Using the spin of an open shell in a 2-RDM bound: 3 electrons in 5 orbitals of the Be⁻ ion

The Be⁻ ion. We keep 3 electrons in 5 localized ROHF/cc-pVTZ orbitals of the doublet, and freeze the other 2. Filled in the mean field: 1 = s(Be). Half filled: 2 = px(Be). Empty: 3 = py(Be), 4 = outer s(Be), 5 = outer px(Be). Outer orbitals lie beyond the valence shells.

H = Σ h_pq E_pq + ½ Σ (pq|rs)(E_pq E_rs − δ_qr E_ps), where E_pq = a_p†a_q + b_p†b_q, and a and b annihilate up and down electrons. Our bounds are for this finite model, defined by these rounded integrals, with h_pq = h_qp, (pq|rs) = (qp|rs) = (rs|pq) and all others zero. All energies are in millihartree.
h11 = −630, h22 = −440, h33 = −512, h44 = −275, h55 = −289, h14 = −112, h25 = −132
(11|11) = 309, (11|22) = 261, (11|33) = 322, (11|44) = 260, (11|55) = 278, (22|22) = 247, (22|33) = 260, (22|44) = 228, (22|55) = 252, (33|33) = 364, (33|44) = 267, (33|55) = 282, (44|44) = 230, (44|55) = 246, (55|55) = 279
(12|12) = 52, (13|13) = 69, (14|14) = 45, (15|15) = 30, (23|23) = 13, (24|24) = 19, (25|25) = 55, (34|34) = 16, (35|35) = 10, (45|45) = 50
(11|14) = 68, (11|25) = 80, (22|14) = 48, (22|25) = 55, (33|14) = 74, (33|25) = 84, (44|14) = 51, (44|25) = 60, (55|14) = 69, (55|25) = 77
(12|15) = 28, (12|24) = 9, (12|45) = 48, (13|34) = 13, (14|25) = 46, (15|24) = 21, (15|45) = 29, (23|35) = 8, (24|45) = 11

How cheaply can we narrow the window on the energy E of the lowest doublet, and how much comes from its spin alone? The variational 2-RDM (two-electron reduced density matrix) lower bound, or bootstrap, is a semidefinite program. Its unknowns are the one- and two-body moments (expectation values), and it minimizes ⟨H⟩ under conditions that the true state meets. The moments that it finds, the minimizer, need not be those of any state. They can be taken real, and averaged over spin rotations and the changes of orbitals' signs that leave H unchanged. For an open shell, averaging over rotations makes the program smaller but the bound weaker. We start with the sum rules ⟨N⟩ = 3, ⟨E_pq N⟩ = 3⟨E_pq⟩ and ⟨S²⟩ = ¾, and with ⟨O†O⟩ ≥ 0 for every O that removes two electrons (the P condition), adds two (Q) or moves one (G). Our plan from the start is to take the state with Sz = S in place of the average over rotations. In the first step we compare that with some cheap conditions, and then we set a target for the gap. At each later step we try further conditions, going on to larger ones, up to a limit, if none gains much. We shortlist them by their results, and from that list keep the cheapest that meets the target, or else the cheapest that gains at least nine tenths as much as the best.

For orbital 1, say, α1 = a1†a1, β1 = b1†b1, α1′ = 1 − α1, n1 = E11, m1 = 2 − n1, q1 = n1 − 1, S1 is its spin, and z1, s1 and d1 project on zero, single and double occupation. A configuration lists the number of electrons in each orbital. The upper bound comes from a trial state, here the lowest doublet eigenvector, at −946.762. Its main configurations, with their weights rounded down, are 21000 94.3%, 01200 3.4%, 10011 1.1%, 01020 0.37%, 02001 0.35%, 01002 0.22%. Numbers are computed in floating point unless they are called proved. Proved bounds are rounded outwards. Unproved energies and gains can be off by 1 in their last digit, as we round them so that they add up. Working uses the printed numbers, an expectation value given without working uses the unrounded moments, and a 0 may be a small number rounded.

Step 1. P, Q and G give −950.640, which leaves a gap of 3.878. We show a few of the moments, rounded, in units of 10⁻⁴. We mostly pick ones that differ a lot from the trial state's, or that a test below depends on.
moment | meaning | trial state | minimizer
n3 | electrons in py(Be) | 690 | 901
z1 | s(Be) empty | 441 | 581
S1·S2 | spin correlation of s(Be) and px(Be) | −12 | 212
S2·S3 | spin correlation of px(Be) and py(Be) | 0 | −79
S2·S4 | spin correlation of px(Be) and outer s(Be) | −3 | 9
E31² | a pair from s(Be) to py(Be) | −3603 | −3966
E41E52 | electrons from s(Be) to outer s(Be) and from px(Be) to outer px(Be) | −1262 | −1603
Against the trial state, the minimizer changes the terms of H that move no electrons by +4.81. Among the others, it saves most on moving two electrons from s(Be) and px(Be) to outer s(Be) and outer px(Be) (−2.88), then a pair from s(Be) to py(Be) (−2.51), then a pair from s(Be) to px(Be) (−1.19).

In this step we search separately for inequalities that involve the total spin, and reserve up to two numbered tests for them, even if other kinds of test promise more. To find the other numbered tests, we scan thousands of simple inequalities and equations at the minimizer, and pick a few that it breaks, favouring short ones with a large estimated gain.

(1) While s(Be) holds one electron, the other orbitals have spin 0 or 1, to make ½ in all. Then S1·S = ½(S² + S1² − (S − S1)²) is ¾ or −¼. So S1·S ≤ ¾ s1.
⟨S1·S⟩ = ⟨¾ s1 + S1·S2 + S1·S3 + S1·S4 + S1·S5⟩ = ¾(82) + 212 + 0 + (−77) + 15 = 211.5
⟨¾ s1 − S1·S⟩ = ¾(82) − 211.5 = −150, which is impossible. The trial state gives 38. Mixing in 150/188 ≈ 80% of the trial state would repair it, so alone it can close at most that much of the gap.

(2) Let T = S1 + S4, the spin of s(Be) and outer s(Be), and R = S − T. They must couple to spin ½, so T·S = ½(S² + T² − R²) is 0 if T² = 0, and otherwise has these ranges: T² = ¾, −¼ to ¾; T² = 2, −½ to 1. So T² − T·S ≥ 0.
⟨T·R⟩ = ⟨S1·S2 + S1·S3 + S1·S5 + S2·S4 + S3·S4 + S4·S5⟩ = 212 + 0 + 15 + 9 + (−15) + (−74) = 147
With T·S = T² + T·R, ⟨T² − T·S⟩ = ⟨−T·R⟩ = −147, which is impossible. The trial state gives 42.

(3) W = S1·S4 − S1·S2 vanishes unless s(Be) has an unpaired electron. If only orbital 4 has one too, W ≥ −¾, and if only 2 has, W ≥ −¼. If both have, W is 0 in the quartet and ±½√3 in the doublets. So, rounding down, W ≥ −⅞ s1.
⟨⅞ s1 + S1·S4 − S1·S2⟩ = ⅞(82) + (−77) − 212 ≈ −217, which is impossible. The trial state gives 70.

Erdahl's T1 condition is ⟨O†O + OO†⟩ ≥ 0 for any sum O of products of three annihilators. The three-body terms cancel. T2 is like T1, but for products of a creator followed by two annihilators. T2′ extends T2 by letting each of its two squares add its own single annihilators, on any of the same orbitals, to O. Braces limit O to some orbitals. Three sets in braces give the orbitals for each of O's three factors. We can ask that a few orbitals have a positive reduced density matrix, with only the electron numbers and spins that the other orbitals can complete. Its higher moments are new unknowns, shared with any other condition on those orbitals.
A condition's cost is its number of Lagrange multipliers: one for an equation or inequality, and r(r + 1)/2 for each spin block with r rows, which makes 1000 for P, Q and G. Its least eigenvalue is that of its matrix at the current minimizer, in the moments' units, with a row for each distinct product of operators. Its gain is the rise in the bound when we add it and solve again. A density matrix has a row for each allowed state. Higher moments are chosen to make the least eigenvalue as large as possible, even where kept conditions share them.
Instead of averaging over rotations, we can take the member |ψ⟩ of the multiplet with Sz = S. Its up and down moments are then separate unknowns, the sum rules say that N↑ − 2, N↓ − 1 and S₊ = Σ a_p†b_p annihilate it, and each block has one change in Sz instead of one spin.
To search for good orbitals for a type of condition, we estimate the gains of many choices, solve with up to three of the most promising, and list the best. Other candidates may just take the orbitals of a numbered test. In all we solve with 13 conditions, and list 9.
condition | cost | least eigenvalue | gain
(1) alone | 1 | – | 0.300
(2) for every choice of orbitals | 10 | – | 0.345
(3) for every choice of orbitals | 60 | – | 0.889
density matrix of {1,2,4} | 70 | −39 | 1.434
T1 on {1,2,3,5} | 220 | −99 | 0.399
T2 on {1,5}†{2,4}{1,2,5} | 308 | −313 | 1.705
T2′ on {1,4,5}†{1,2}{2,4} | 480 | −303 | 1.569
T1 on {1,4}{1,2,3}{2,3,4,5} | 480 | −189 | 1.717
P, Q and G for Sz = S | 2795 | – | 3.713
Taking Sz = S gains most in this table, but we put a low cap on the others' cost. Adding all of T1 instead would gain 1.947 at a cost of 875. As planned, we take Sz = S from now on, and the gap falls to 0.165. We set a target of 0.02.

Step 2. The unit is now 10⁻⁵.
moment | meaning | trial state | minimizer
d3 | py(Be) doubly occupied | 3452 | 3497
s2 | px(Be) singly occupied | 98514 | 98368
α2 − β2 | spin density of px(Be) | 98313 | 98175
α4 − β4 | spin density of outer s(Be) | −210 | −164
E41E52 | electrons from s(Be) to outer s(Be) and from px(Be) to outer px(Be) | −12623 | −13245

The negative eigenvalues of the whole T1 matrix, over spin orbitals, add up to −175 in those units, with most weight on products of the orbitals 233 (27%), 125 (15%), 124 (12%) and 145 (11%). Those of T2 add up to −3205, led by 3†15 (7%), 1†23 (6%), 3†14 (4%) and 3†25 (3%).

(4) In a doublet, the spins of px(Be) and outer px(Be) are correlated equally along every axis, since 3 S2z S5z − S2·S5 has spin 2, which can't couple ½ to ½.
⟨3 S2z S5z − S2·S5⟩ = ⟨½ α2α5 − ½ β2α5 − ½ α2β5 + a2†b5†b2a5 + ½ β2β5⟩ = ½(519) − ½(364) − ½(221) + 3 + ½(0) = −30, which is impossible.

(5) X = α3 + α4 − β3 takes integer values, so X(X − 1) ≥ 0.
⟨½X(X − 1)⟩ = ⟨β3 − α3β3 + α3α4 − β3α4⟩ = 3497 − 3497 + 0 − 19 = −19, which is impossible. The trial state gives 0.

Spin-resolved P, Q and G count only the part of O|ψ⟩ whose spin equals its Sz = M ≥ 0. With O′ = [S₊, O] and O″ = [S₊, O′], its squared norm is ⟨O†O⟩ − ⟨O′†O′⟩/(2M + 2) + ⟨O″†O″⟩/(2(2M + 2)(2M + 3)). The quadrupole sum rules say that all two-body operators of spin 2 have zero expectation in a doublet.
We solve with 14 conditions, and list 10.
condition | cost | least eigenvalue | gain
(5) alone | 1 | – | 0.004
(5) for every choice of orbitals | 20 | – | 0.011
quadrupole sum rules | 55 | – | 0.063
T1 on {1,2,3} | 92 | 250 | 0.000
density matrix of {2,4,5} | 100 | – | 0.050
T2 on {3}†{2,3}{3,4} | 122 | −27 | 0.011
T2′ on {3,4} | 216 | −19 | 0.004
spin-resolved Q | 380 | 60 | 0.000
spin-resolved P | 380 | 0 | 0.000
spin-resolved G | 1600 | −15 | 0.010
We keep the quadrupole sum rules, and the gap falls to 0.102.

Step 3.
moment | meaning | trial state | minimizer
m1n4 | holes in s(Be) times electrons in outer s(Be) | 2825 | 2928
q2n3 | excess electrons in px(Be) times electrons in py(Be) | −22 | −80
α2 − β2 | spin density of px(Be) | 98313 | 98232
α5 − β5 | spin density of outer px(Be) | 1125 | 1162
E51E42 | electrons from s(Be) to outer px(Be) and from px(Be) to outer s(Be) | 71 | 430

The negative eigenvalues of T1 add up to −86, led by 124 (43%), 233 (30%), 145 (13%) and 244 (5%). Those of T2 add up to −1838, led by 1†23 (6%), 3†15 (6%), 4†35 (5%) and 3†14 (5%).

(6) This tests the amplitude for moving two electrons from s(Be) and px(Be) to outer s(Be) and outer px(Be) with the T1 operators u = a1a2b4, v = a1b4a5, w = b1a2a4 and x = a4b4a5, writing (u,v) for ⟨u†v + vu†⟩.
(u,u) = ⟨α1α2β4 + α1′α2′β4′⟩ = ⟨α1′ − α1′α2 − α1′β4 + α2β4⟩ = 215
(v,v) = ⟨α1β4α5 + α1′β4′α5′⟩ = ⟨α1′ − α1′β4 − α1′α5 + β4α5⟩ = 4264
(w,w) = ⟨β1α2α4 + β1′α2′α4′⟩ = ⟨β1′ − β1′α2 − β1′α4 + α2α4⟩ = 859
(x,x) = ⟨α4β4α5 + α4′β4′α5′⟩ = ⟨1 − α4 − β4 − α5 + α4β4 + α4α5 + β4α5⟩ = 97731
(u,v) = ⟨a5†a2α1′ − a5†a2β4⟩ = −456
(u,w) = ⟨−a1†b4†b1a4⟩ = −363
(u,x) = ⟨−a4†a5†a2a1⟩ = 4464
(v,w) = 0
(v,x) = ⟨−a4†a1 + a4†a1β4 + a4†a1α5⟩ = −2420
(w,x) = ⟨a5†b4†b1a2⟩ = −8490
For O = 20u + 2v − w − x, (O,O) = 400(215) + 4(4264) + 859 + 97731 + 80(−456) − 40(−363) − 40(4464) − 4(0) − 4(−2420) + 2(−8490) = −6174, which is impossible. The trial state gives 6883.

We solve with 13 conditions, and list 9.
condition | cost | least eigenvalue | gain
(6) with any coefficients | 10 | −18 | 0.005
T1 on {4}{1,4}{2,5} | 78 | −19 | 0.006
T1 on {1,2,3} | 92 | 220 | 0.000
density matrix of {1,4,5} | 100 | – | 0.066
T2 on {4}†{1,4}{2,5} | 176 | −30 | 0.033
T2′ on {3,4} | 216 | −1.9 | 0.001
spin-resolved P | 380 | 0 | 0.000
spin-resolved Q | 380 | 18 | 0.000
spin-resolved G | 1600 | −8.2 | 0.008
We keep the density matrix of {1,4,5}, and the gap falls to 0.036.

Step 4.
moment | meaning | trial state | minimizer
q2 | excess electrons in px(Be) | −782 | −831
q2n3 | excess electrons in px(Be) times electrons in py(Be) | −22 | −85
α2 − β2 | spin density of px(Be) | 98313 | 98253
α5 − β5 | spin density of outer px(Be) | 1125 | 1145
E31² | a pair from s(Be) to py(Be) | −36025 | −36123
Against the trial state, the minimizer changes the terms of H that move no electrons by +0.137. Among the others, it saves most on moving a pair from s(Be) to py(Be) (−0.067), then an electron from s(Be) to outer s(Be) (−0.051), then an electron from px(Be) to outer px(Be) (−0.051).

The negative eigenvalues of T1 add up to −60, led by 124 (39%), 233 (37%), 145 (15%) and 244 (6%). Those of T2 add up to −1160, led by 3†15 (7%), 1†23 (7%), 4†35 (6%) and 3†14 (6%).

We solve with 9 conditions, and list 6.
condition | cost | least eigenvalue | gain
T1 on {1,2,3} | 92 | 216 | 0.000
density matrix of {2,3,5} | 100 | – | 0.016
T2 on {1,4}†{1}{2,5} | 176 | −9.3 | 0.007
spin-resolved P | 380 | 0 | 0.000
spin-resolved Q | 380 | 18 | 0.000
spin-resolved G | 1600 | −2.2 | 0.002
We keep the density matrix of {2,3,5}, and the gap falls to 0.020.

That meets the target, to these digits. All three spin-resolved conditions and the quadrupole sum rules, in place of our additions, would leave 0.094. Leaving out each addition in turn would lose 0.075, 0.061 and 0.016. For comparison, P, Q and G for Sz = S would leave 0.086 with all of T1 at a cost of 2660, or 0.000 with all of T2′ at a cost of 36960.

For the conditions that we kept, the Lagrange multipliers write H as a constant plus terms with nonnegative expectation values (a sum-of-squares certificate, too long to print). Rounding them and the trial state, checking in exact arithmetic and rounding the result outwards proves −946.782 ≤ E ≤ −946.761. Strictly, that window is slightly wider than the target.
Evaluating the certificate in the trial state shows where the remaining gap is, rounded so as to add up: 0.020 in G. The other conditions have under 0.001 each.